Three proposed lower bounds for three attracting masses, 1, 5 and 5

In the 3D continuum (ħ = 1), three particles with masses 1, 5 and 5 have
H = p₁²/2 + p₂²/10 + p₃²/10 − 5/r₁₂ − 2/r₁₃ − 1/r₂₃.
E is the bottom of the spectrum at zero total momentum, with no exchange symmetry imposed.
Test these claims.
(a) E is concave in the inverse masses and couplings, so they may be replaced by their means, 7/15 and 8/3. Hall and Post's bound then gives E ≥ −(9/8)·(8/3)²/(7/15).
(b) The local energy of exp(−25r₁₂/6 − 5r₁₃/3 − 5r₂₃/2) is −40/3 − (125/18)·cos θ₁ − (25/12)·cos θ₂ − (5/6)·cos θ₃, with θᵢ the angle at i. A triangle's cosines sum to at most 3/2, at 60°, so E ≥ −40/3 − (125/18 + 25/12 + 5/6)/2.
(c) With reduced masses 5/6, 5/6 and 5/2, no pair can lie below its own ground state, so E ≥ −125/12 − 5/3 − 5/4.

Final and intermediate bounds are rounded outwards (lower ones down, upper ones up) unless marked otherwise, with their coefficients rounded in the safe direction. The gap comes from the printed bounds.

1. A trial state. Any state's mean energy bounds E from above. Put r₁₂ = x + y, r₁₃ = x + z, r₂₃ = y + z, with volume r₁₂r₁₃r₂₃ dx dy dz. For the weight exp(−αx − βy − γz), let Π = αβγ. In units of 1/Π³, the overlap (the integral of 1) is 2(α + β + γ)(αβ + αγ + βγ) − 4Π, and the integral of 1/r₁₂ is 2α²β² + (α + β + γ)Π. By parts, ψ = e^(−F) has ⟨p²⟩ = ⟨∇²F⟩/2. Take ψ = exp(−5r₁₂/2 − r₁₃ − 5r₂₃/2).
ψ² has (α, β, γ) = (7, 10, 7), Π = 490 and overlap 2·24·189 − 4·490 = 7112. 1/r₁₂ gives 2·70² + 11760 = 21560, 1/r₁₃ gives 2·49² + 11760 = 16562 and 1/r₂₃ gives 2·70² + 11760 = 21560.
Then p₁² gives (5/2)·21560 + 16562 = 70462, p₂² gives (5/2)·21560 + (5/2)·21560 = 107800 and p₃² gives 16562 + (5/2)·21560 = 70462. The kinetic energy is (1/2)·70462 + 0.1·107800 + 0.1·70462 = 53057.2 and the net attraction is 5·21560 + 2·16562 + 21560 = 162484.
Multiplying the exponents by λ gives ⟨H⟩ ≤ 7.4603λ² − 22.846λ. At λ ≈ 1.531, E ≤ −22.846²/(4·7.4603) ≤ −17.49.

2. A bound that holds. Each of these momenta is conjugate to its pair's separation, and is squared using p₁ + p₂ + p₃ = 0:
k₁₂ = 3p₁/4 − p₂/4, k₁₂² = 3p₁²/4 + p₂²/4 − 3p₃²/16
k₁₃ = p₁/2 − p₃/2, k₁₃² = p₁²/2 − p₂²/4 + p₃²/2
k₂₃ = p₂/3 − 2p₃/3, k₂₃² = −2p₁²/9 + p₂²/3 + 2p₃²/3
The kinetic energy is at least 0.523k₁₂² + 0.26k₁₃² + 0.102k₂₃², term by term:
p₁²: (3/4)·0.523 + (1/2)·0.26 − (2/9)·0.102 ≤ 1/2
p₂²: (1/4)·0.523 − (1/4)·0.26 + (1/3)·0.102 ≤ 0.1
p₃²: −(3/16)·0.523 + (1/2)·0.26 + (2/3)·0.102 ≤ 0.1
As ak² − g/r ≥ −g²/(4a), E ≥ −(25/0.523 + 4/0.26 + 1/0.102)/4 ≥ −18.25.

3. The claims.
(a) comes to −17.15 (rounded down), and is false: the trial state lies at least 0.34 below it. Concavity runs the other way: the symmetric system is the mean of the six relabellings of this one, so its energy is at least E.
(b) comes to −18.26 (rounded up). That's true, as E ≥ −18.25, but the argument fails. With unequal weights the equilateral triangle isn't the worst: the cosine terms reach 125/18 + 25/12 − 5/6 ≈ 8.194, not 4.931.
(c) comes to −13.34 (rounded down), and is false: the trial state lies at least 4.15 below it. At zero total momentum the pairs' kinetic energies add up to the total only with the weights (mᵢ + mⱼ)/11, which are 6/11, 6/11 and 10/11.

Result: −18.25 ≤ E ≤ −17.49. The gap is 4.3% of the trial state's total binding, 17.49.